Spectral gap of a quantum graph with ten vertices and twelve wires

The wires are AD, CD of length 1; AB, FJ of length 2; AH, BE, DG of length 3; BC, CI, EF, EG, FG of length 4. The Hamiltonian is −d²/dx², with ψ continuous and outgoing slopes that add up to zero at each vertex, so λ₁ = 0. Bound the gap λ₂. How far does it fall when a wire is cut at its midpoint?

Bounds are rounded outwards (lower ones down, upper ones up). Percentages and ratios come from the printed bounds.

Cutting AH, CI or FJ disconnects the graph, so rearrangement compares it only with an interval of the same length 35 (Nicaise): λ₂ ≥ π²/1225 ≥ 0.00805.

From above, take ψ linear on each wire, with A = −6, B = −4, C = −7, D = −5, E = 5, F = 11, G = 4, H = −7, I = −12, J = 12.

wire | ℓ | ∫ψ′² | ∫ψ | ∫ψ²
AB | 2 | 2 | −10 | 152/3
AD | 1 | 1 | −11/2 | 91/3
AH | 3 | 1/3 | −39/2 | 127
BC | 4 | 9/4 | −22 | 124
BE | 3 | 27 | 3/2 | 21
CD | 1 | 4 | −6 | 109/3
CI | 4 | 25/4 | −38 | 1108/3
DG | 3 | 27 | −3/2 | 21
EF | 4 | 9 | 32 | 268
EG | 4 | 1/4 | 18 | 244/3
FG | 4 | 49/4 | 30 | 724/3
FJ | 2 | 1/2 | 23 | 794/3
all | 35 | 551/6 | 2 | 1635

With its mean removed, λ₂ ≤ (551/6)/(1635 − 2²/35) = 19285/343326 ≤ 0.05618.

On all such functions, ∫ψ′² − 0.054∫ψ² has the diagonal (1.725, 0.9213, 1.338, 2.243, 0.6353, 0.82, 0.6353, 0.2793, 0.178, 0.464) and the off-diagonals −1.009 for ℓ = 1, −0.518 for ℓ = 2, −0.3603 for ℓ = 3 and −0.286 for ℓ = 4. Of its pivots 1.73, 0.766, 1.23, 0.511, 0.313, 0.559, −1.25, 0.281, 0.152, 0.018, one is negative, so these functions' gap exceeds 0.054. The rest of a general ψ vanishes at the vertices, adds its energy without a cross term, and costs at least π²/16. By Cauchy–Schwarz, 1/λ₂ ≤ 1/0.054 + 16/π², so λ₂ ≥ 0.04965. Dividing the wires into equal elements, the same two arguments give:

length | nodes | lower | upper | width/upper | time
1 | 33 | 0.05267 | 0.05296 | 0.55% | 3 ms
1/2 | 68 | 0.052709 | 0.052781 | 0.14% | 4 ms
1/4 | 138 | 0.052719 | 0.052737 | 0.034% | 10 ms
1/8 | 278 | 0.0527216 | 0.0527261 | 0.0085% | 60 ms

On a wire of length ℓ, a solution of energy k² is fixed by its end values, which allows an exact count. The number of levels below k² is Σ⌊kℓ/π⌋ plus the number of negative Gaussian pivots of the vertex matrix with diagonal Σ cot kℓ and off-diagonals −1/sin kℓ.

Here every kℓ is below π, so only the pivots count.

k | pivots, A to J | count
0.22961 | 7.52, 3.32, 5.33, 2.19, 1.30, 2.34, −6.40, 1.17, 0.626, 9.4×10⁻⁵ | 1
0.22962 | 7.51, 3.32, 5.33, 2.19, 1.30, 2.34, −6.40, 1.17, 0.626, −0.00016 | 2

The count alone gives 0.0527207 ≤ λ₂ ≤ 0.0527254, and its lower bound is 6.5 times the first one. The elements' best lower bound is sharper, so in all 0.0527216 ≤ λ₂ ≤ 0.0527254.

A cut only removes a constraint, so it cannot raise λ₂. The same count is repeated for each wire that lies on a loop.

cut | trial ψ at its vertices | new λ₂ ≥ | new λ₂ ≤ | change of midpoint
BE | −4, 5 | 0.024815 | 0.024816 | −53%
DG | −5, 4 | 0.022711 | 0.022712 | −57%
FG | 11, 4 | 0.033913 | 0.033914 | −36%
EF | 5, 11 | 0.035068 | 0.035069 | −33%
BC | −4, −7 | 0.047763 | 0.047764 | −9.4%
AB | −6, −4 | 0.047601 | 0.047602 | −9.7%
CD | −7, −5 | 0.031605 | 0.031607 | −40%
AD | −6, −5 | 0.049180 | 0.049181 | −6.7%
EG | 5, 4 | 0.052523 | 0.052524 | −0.38%

Among these, the largest fall is 57%, for DG.